The best shape of cluster for the t–J model on the stacked Lieb lattice at n = 1/2

Spin-½ electrons move on an infinite three-dimensional lattice with sites A, B and C in each cell, and the operators c are projected so that no site is doubly occupied. Each cell's bonds, with the far end's cell offset in brackets, are of three types:
  α: A–B, A–C, B–A(1,0,0), C–A(0,1,0), with t = 1, J = 1.5
  β (between layers): A–A(0,0,1), with t = 0.25, J = 0.09
  γ (between layers): B–B(0,0,1), C–C(0,0,1), with t = 0.25, J = 0.09
Coordination numbers are 6 for A, and 4 for B and C.

  H = Σ_bonds [−t T_ij + J(S_i·S_j − (1/4) n_i n_j)],

with T_ij = Σ_σ (c†_iσ c_jσ + h.c.), n_i = n_i↑ + n_i↓ and S_i the spin at i. There are n = 1/2 electrons per site, or 3/2 per cell, and e is the ground-state energy per site.

Which of these clusters of five sites gives the highest lower bound on e? Sites are named by position, so B100 is site B of cell (1,0,0).
  (a) A000 A001 A002 B002 B003
  (b) A000 A001 B001 B002 B003
  (c) A000 B000 B001 A101 A102
  (d) A000 B000 A001 C001 C002
  (e) A001 B001 B002 A100 A101
  (f) A000 A001 B001 C001 B002
  (g) A000 B000 A001 B001 A002
  (h) A000 B000 A001 B001 A100
  (i) A000 B000 C000 A001 B001

Bounds are rounded outwards (lower ones down, upper ones up). Gaps come from the printed numbers.

Averaging a ground state over the lattice's symmetries keeps its energy and gives equivalent terms equal means. The equivalent sites are B ~ C. So if a cluster operator h has the same total coefficient, for each type of term, as one cell of H − μ Σ n_i, then 3e − 1.5μ = ⟨h⟩, which is at least the lowest level λ of h over all sectors of particle number and Sᶻ. Each bound has its own best μ, and a cluster's means refer to a mixture of the lowest states of h with the right density. A cell has four α bonds, one β bond and two γ bonds, so with the sites numbered as listed, equal weights are:
cluster | bonds | shape | weight of a bond (α, β, γ) | of a site (A, B)
(a) | α 34, β 12 23, γ 45 | path | 4, 1/2, 2 | 1/3, 1
(b) | α 23, β 12, γ 34 45 | path | 4, 1, 1 | 1/2, 2/3
(c) | α 12 34, β 45, γ 23 | path | 2, 1, 2 | 1/3, 1
(d) | α 12 34, β 13, γ 45 | path | 2, 1, 2 | 1/2, 2/3
(e) | α 12 25, β 45, γ 23 | tree | 2, 1, 2 | 1/3, 1
(f) | α 23 24, β 12, γ 35 | tree | 2, 1, 2 | 1/2, 2/3
(g) | α 12 34, β 13 35, γ 24 | 4-ring, one dangling site | 2, 1/2, 2 | 1/3, 1
(h) | α 12 25 34, β 13, γ 24 | 4-ring, one dangling site | 4/3, 1, 2 | 1/3, 1
(i) | α 12 13 45, β 14, γ 25 | 4-ring, one dangling site | 4/3, 1, 2 | 1/2, 2/3

Upper bounds come from trial states. Uncorrelated sites, filled at random, have energy −209/1600. A Fermi sea with one fixed spin direction on each site in a doubled cell (a net spin of 0.08 per site, densities that differ by up to 0.73 on equivalent sites) gives e ≤ −0.7155. Separate rods holding 11/21 of the bonds, in matrix-product states of bond dimension 120, give e ≤ −0.9288. A gap is the distance from a lower bound to −0.9288, relative to the energy −209/1600 + 0.9288 ≈ 0.7982 gained over the uncorrelated sites.

Each bound is at its best μ. N lists the particle numbers in one optimal mixture, with uncertified probabilities.
cluster | equal weights | optimized weights | gap | N | seconds
(a) | −2.0470 | −1.4517 | 66% | 2 (0.27), 3 (0.72), 4 (0.01) | 0.1
(b) | −2.0545 | −1.4488 | 65% | 2 (0.45), 3 (0.54), 4 (0.01) | <0.1
(c) | −1.5123 | −1.4251 | 62% | 2 (0.28), 3 (0.72) | 0.1
(d) | −1.5765 | −1.4351 | 63% | 2 (0.44), 3 (0.56) | 0.1
(e) | −1.6148 | −1.3799 | 57% | 2 (0.31), 3 (0.69) | 0.2
(f) | −1.6196 | −1.3919 | 58% | 2 (0.45), 3 (0.55) | 0.1
(g) | −1.5197 | −1.4246 | 62% | 2 (0.29), 3 (0.71) | 0.1
(h) | −1.3890 | −1.3456 | 52% | 2 (0.320), 3 (0.676), others (0.004) | 0.1
(i) | −1.3743 | −1.3583 | 54% | 2 (0.45), 3 (0.55) | <0.1

Cluster (h) is best after optimization, while with equal weights (i) is best. Reweighting helps (b) most, by 0.6057.

The weights of (a), at μ = −1.88, round to
  h = −4 T_34 − 0.02 T_12 − 0.23 T_23 − 0.5 T_45 + 6 S_3·S_4 + 0.08 S_1·S_2 + 0.01 S_2·S_3 + 0.18 S_4·S_5 − 1.5 n_3 n_4 + 0.02 n_1 n_2 − 0.0425 n_2 n_3 − 0.045 n_4 n_5 + 0.01 n_1 − 0.04 n_2 + 1.91 n_3 + 3.64 n_4 + 0.12 n_5.
With 0, 1, 2, … electrons the lowest levels are about 0.00, −1.41, −1.540, −1.533, −1.528, −0.49. The proved minimum gives e ≥ [−1.5405 − 1.88 × 1.5]/3 = −1.4535. A separate certificate, not shown, has less rounded coefficients, and its own minimum over all particle numbers gives −1.4517.

The weights of (i), at μ = −1.63, round to
  h = −2.2 T_12 − 1.12 T_13 − 0.68 T_45 − 0.25 T_14 − 0.5 T_25 + 2.14 S_1·S_2 + 2.46 S_1·S_3 + 1.4 S_4·S_5 + 0.09 S_1·S_4 + 0.18 S_2·S_5 − 1.88 n_1 n_2 + 0.41 n_1 n_3 − 0.03 n_4 n_5 − 0.0225 n_1 n_4 − 0.045 n_2 n_5 + 1.43 n_1 + 0.2 n_4 + 2.03 n_2 + 0.66 n_3 + 0.57 n_5.
The levels are about 0.00, −1.09, −1.632, −1.628, −1.54, −0.04. The proved minimum gives e ≥ [−1.6320 − 1.63 × 1.5]/3 = −1.3590. A separate certificate with less rounded coefficients gives −1.3583.

For (h), at μ = −1.71, h is the sum over rows of the coefficient times the average of the operators.
operators | equal share | mean at equal shares (uncertified) | optimized coefficient, rounded
T_ij on α bonds, total −4:
  T_12 | 1/3 | 0.67 | −1.58
  T_25 | 1/3 | 0.68 | −1.36
  T_34 | 1/3 | 0.78 | −1.06
S_i·S_j on α bonds, total 6:
  S_1·S_2 | 1/3 | −0.20 | −0.34
  S_2·S_5 | 1/3 | −0.19 | 4.26
  S_3·S_4 | 1/3 | −0.02 | 2.08
n_i n_j on α bonds, total −1.5:
  n_1 n_2 | 1/3 | 0.27 | −2.41
  n_2 n_5 | 1/3 | 0.26 | 1.3
  n_3 n_4 | 1/3 | 0.03 | −0.39
n_i on A, total 1.71:
  n_1 | 1/3 | 0.65 | 0.59
  n_3 | 1/3 | 0.63 | 0.6
  n_5 | 1/3 | 0.65 | 0.52
n_i on B and C, total 3.42:
  n_2 | 1/2 | 0.57 | 2.36
  n_4 | 1/2 | 0.28 | 1.06
The terms that leave no choice add −0.25 T_13 − 0.5 T_24 + 0.09 S_1·S_3 − 0.0225 n_1 n_3 + 0.18 S_2·S_4 − 0.045 n_2 n_4.
The levels are about 0.00, −0.94, −1.472, −1.471, −1.467, −1.20. The proved minimum gives e ≥ [−1.4722 − 1.71 × 1.5]/3 ≥ −1.3458. A separate certificate with less rounded coefficients gives −1.3456. Equal weights let ⟨n_2⟩ exceed ⟨n_4⟩ by 0.29, and the optimum brings both to about 0.45.

The gap 0.4168 of (h) splits among the terms of H by the difference of their uncertified means:
term | coefficient per site | mean in the bound | in the best trial state | part of the gap
T_ij on α bonds | −4/3 | 0.671 | 0.463 | 0.277
T_ij on β bonds | −1/12 | 0.363 | 0.000 | 0.030
T_ij on γ bonds | −1/6 | 0.360 | 0.000 | 0.060
S_i·S_j on α bonds | 2 | −0.132 | −0.094 | 0.076
n_i n_j on α bonds | −0.5 | 0.179 | 0.233 | −0.027
Four smaller terms, not listed, make up 0.001.

Two shapes can share H, each adding its own λ. Pairing (h) with (i) gives −1.3452, and pairing it with (a), (b), (c), (d), (e), (f) or (g) gains nothing at this precision.

Result: −1.3452 ≤ e ≤ −0.9288, a gap of 52%. The lower bound comes from pairing (h) with (i), by a separate certificate that is not shown. The best mean-field energy found, −0.7155, is too high by 0.2133 to 0.6297.

With J tripled, the optimized bounds become (a) −3.0350, (b) −3.0350, (c) −3.0344, (d) −3.0344, (e) −2.3107, (f) −2.4981, (g) −3.0344, (h) −2.3074 and (i) −2.4948, so the lead is unchanged.